Testing the harmonic approximation for a quadratic-plus-quartic potential in three dimensions

(a) A particle in three dimensions has H = −∇² + V with V = 4r⁴ − r²/4 (ħ²/2m = 1). E₀ is its lowest energy. Let C be the estimate of E₀ from the harmonic approximation at the minimum of V. Prove or refute the claim E₀ ≥ C.
(b) As in (a), with V = 4r⁴ − 2r².
(c) As in (a), with V = 4r⁴ − 4r².

Bounds are rounded outwards (lower ones down, upper ones up), and in the proof C is rounded towards E₀. Gaps and percentages come from the rounded numbers as printed.

(a) The ground state has no node, so work among radial states. Here ∇²ψ = ψ″ + 2ψ′/r, with weight r².

V has its least value −1/256 at r = √2/8, where its second derivative in r is 1. So C = −1/256 + √(1/2) = √2/2 − 1/256 < 0.71.

For real W(r), integrating ‖ψ′ + Wψ‖² by parts gives H = A†A + U, with A = d/dr + W and U = V + div W − W², where div W = W′ + 2W/r (it is enough to treat ψ that vanish near r = 0). As A†A ≥ 0, E₀ ≥ inf U, and a number lies under U if the difference can be written with no negative term. With W = ar, U = 4r⁴ − (a² + 1/4)r² + 3a, and inf U is largest near a = 2.25. For W = 2r,
  div W = 6 and W² = 4r²
  U = 4r⁴ − 17r²/4 + 6
  U − 29/6 = 4r⁴ − 17r²/4 + 7/6 = 4(r² − 17/32)² + 29/768 ≥ 0
so E₀ ≥ 29/6 > 4.83. That exceeds C, so the claim is true here.

Upper bound. The mean energy of any trial state is at least E₀. The state ψ = e^(−ar²/2) has ⟨rⁿ⁺²⟩/⟨rⁿ⟩ = (n + 3)/(2a), and kinetic energy 3a/2. So ⟨H⟩ = 3a/2 + 15/a² − 3/(8a), which has a minimum near a = 2.68, and a = 5/2 gives E₀ ≤ 15/4 + 12/5 − 3/20 = 6.

A more flexible state does better. Take ψ = (1 + 4r²/3)φ with φ = e^(−2r²), so that ψ′/φ = −16r³/3 − 4r/3. Averaging over the normalized φ², ⟨rⁿ⁺²⟩/⟨rⁿ⟩ = (n + 3)/8, so ⟨r²⟩ = 3/8, ⟨r⁴⟩ = 15/64, ⟨r⁶⟩ = 105/512 and ⟨r⁸⟩ = 945/4096. Then
  norm = ⟨16r⁴/9 + 8r²/3 + 1⟩ = 5/12 + 1 + 1 = 29/12
  kinetic = ⟨256r⁶/9 + 128r⁴/9 + 16r²/9⟩ = 35/6 + 10/3 + 2/3 = 59/6
  potential = ⟨64r⁸/9 + 92r⁶/9 + 10r⁴/3 − r²/4⟩ = 105/64 + 805/384 + 25/32 − 3/32 = 1699/384
and E₀ ≤ (59/6 + 1699/384)/(29/12) = 5475/928 < 5.90.

So 4.83 ≤ E₀ ≤ 5.90, a gap of 18% of the zero-point energy (5.89). Numerically (uncertified) E₀ ≈ 5.889. On the same scale the lower bound misses it by 18%, and the upper bounds 6.00 and 5.90 by 1.9% and 0.19%. C ≈ 0.703 lies below the numerical E₀ by 88% of that scale.

(b) V has its least value −1/4 at r = 1/2, where its second derivative in r is 8. So C = −1/4 + 2 = 7/4 = 1.75.

With W = ar, U = 4r⁴ − (a² + 2)r² + 3a, and inf U is largest near a = 2.00. For W = 2r,
  div W = 6 and W² = 4r²
  U = 4r⁴ − 6r² + 6
  U − 15/4 = 4r⁴ − 6r² + 9/4 = 4(r² − 3/4)² ≥ 0
so E₀ ≥ 15/4 = 3.75. That exceeds C, so the claim is true here.

Upper bound. The state ψ = e^(−ar²/2) has ⟨rⁿ⁺²⟩/⟨rⁿ⟩ = (n + 3)/(2a), and kinetic energy 3a/2. So ⟨H⟩ = 3a/2 + 15/a² − 3/a, which has a minimum near a = 2.47, and a = 5/2 gives E₀ ≤ 15/4 + 12/5 − 6/5 = 99/20 = 4.95.

A more flexible state does better. Take ψ = (1 + r²)φ with φ = e^(−7r²/4), so that ψ′/φ = −7r³/2 − 3r/2. Averaging over the normalized φ², ⟨rⁿ⁺²⟩/⟨rⁿ⟩ = (n + 3)/7, so ⟨r²⟩ = 3/7, ⟨r⁴⟩ = 15/49, ⟨r⁶⟩ = 15/49 and ⟨r⁸⟩ = 135/343. Then
  norm = ⟨r⁴ + 2r² + 1⟩ = 15/49 + 6/7 + 1 = 106/49
  kinetic = ⟨49r⁶/4 + 21r⁴/2 + 9r²/4⟩ = 15/4 + 45/14 + 27/28 = 111/14
  potential = ⟨4r⁸ + 6r⁶ − 2r²⟩ = 540/343 + 90/49 − 6/7 = 876/343
and E₀ ≤ (111/14 + 876/343)/(106/49) = 7191/1484 < 4.846.

So 3.750 ≤ E₀ ≤ 4.846, a gap of 22% of the zero-point energy (5.08). Numerically (uncertified) E₀ ≈ 4.8335. On the same scale the lower bound misses it by 21%, and the upper bounds 4.950 and 4.846 by 2.3% and 0.25%. C = 1.75 lies below the numerical E₀ by 61% of that scale.

(c) V has its least value −1 at r = √2/2, where its second derivative in r is 16. So C = −1 + √8 = 2√2 − 1 < 1.829.

With W = ar, U = 4r⁴ − (a² + 4)r² + 3a, and inf U is largest near a = 1.72. For W = 2r,
  div W = 6 and W² = 4r²
  U = 4r⁴ − 8r² + 6
  U − 2 = 4r⁴ − 8r² + 4 = 4(r² − 1)² ≥ 0
so E₀ ≥ 2. That exceeds C, so the claim is true here.

Upper bound. The state ψ = e^(−ar²/2) has ⟨rⁿ⁺²⟩/⟨rⁿ⟩ = (n + 3)/(2a), and kinetic energy 3a/2. So ⟨H⟩ = 3a/2 + 15/a² − 6/a, which has a minimum near a = 2.23, and a = 2 gives E₀ ≤ 3 + 15/4 − 3 = 15/4 = 3.75.

A more flexible state does better. Take ψ = (1 + 3r²/2)φ with φ = e^(−7r²/4), so that ψ′/φ = −21r³/4 − r/2. Averaging over the normalized φ², ⟨rⁿ⁺²⟩/⟨rⁿ⟩ = (n + 3)/7, so ⟨r²⟩ = 3/7, ⟨r⁴⟩ = 15/49, ⟨r⁶⟩ = 15/49 and ⟨r⁸⟩ = 135/343. Then
  norm = ⟨9r⁴/4 + 3r² + 1⟩ = 135/196 + 9/7 + 1 = 583/196
  kinetic = ⟨441r⁶/16 + 21r⁴/4 + r²/4⟩ = 135/16 + 45/28 + 3/28 = 1137/112
  potential = ⟨9r⁸ + 3r⁶ − 8r⁴ − 4r²⟩ = 1215/343 + 45/49 − 120/49 − 12/7 = 102/343
and E₀ ≤ (1137/112 + 102/343)/(583/196) = 57345/16324 < 3.513.

So 2.000 ≤ E₀ ≤ 3.513, a gap of 34% of the zero-point energy (4.49). Numerically (uncertified) E₀ ≈ 3.4890. On the same scale the lower bound misses it by 33%, and the upper bounds 3.750 and 3.513 by 5.8% and 0.53%. C ≈ 1.8284 lies below the numerical E₀ by 37% of that scale.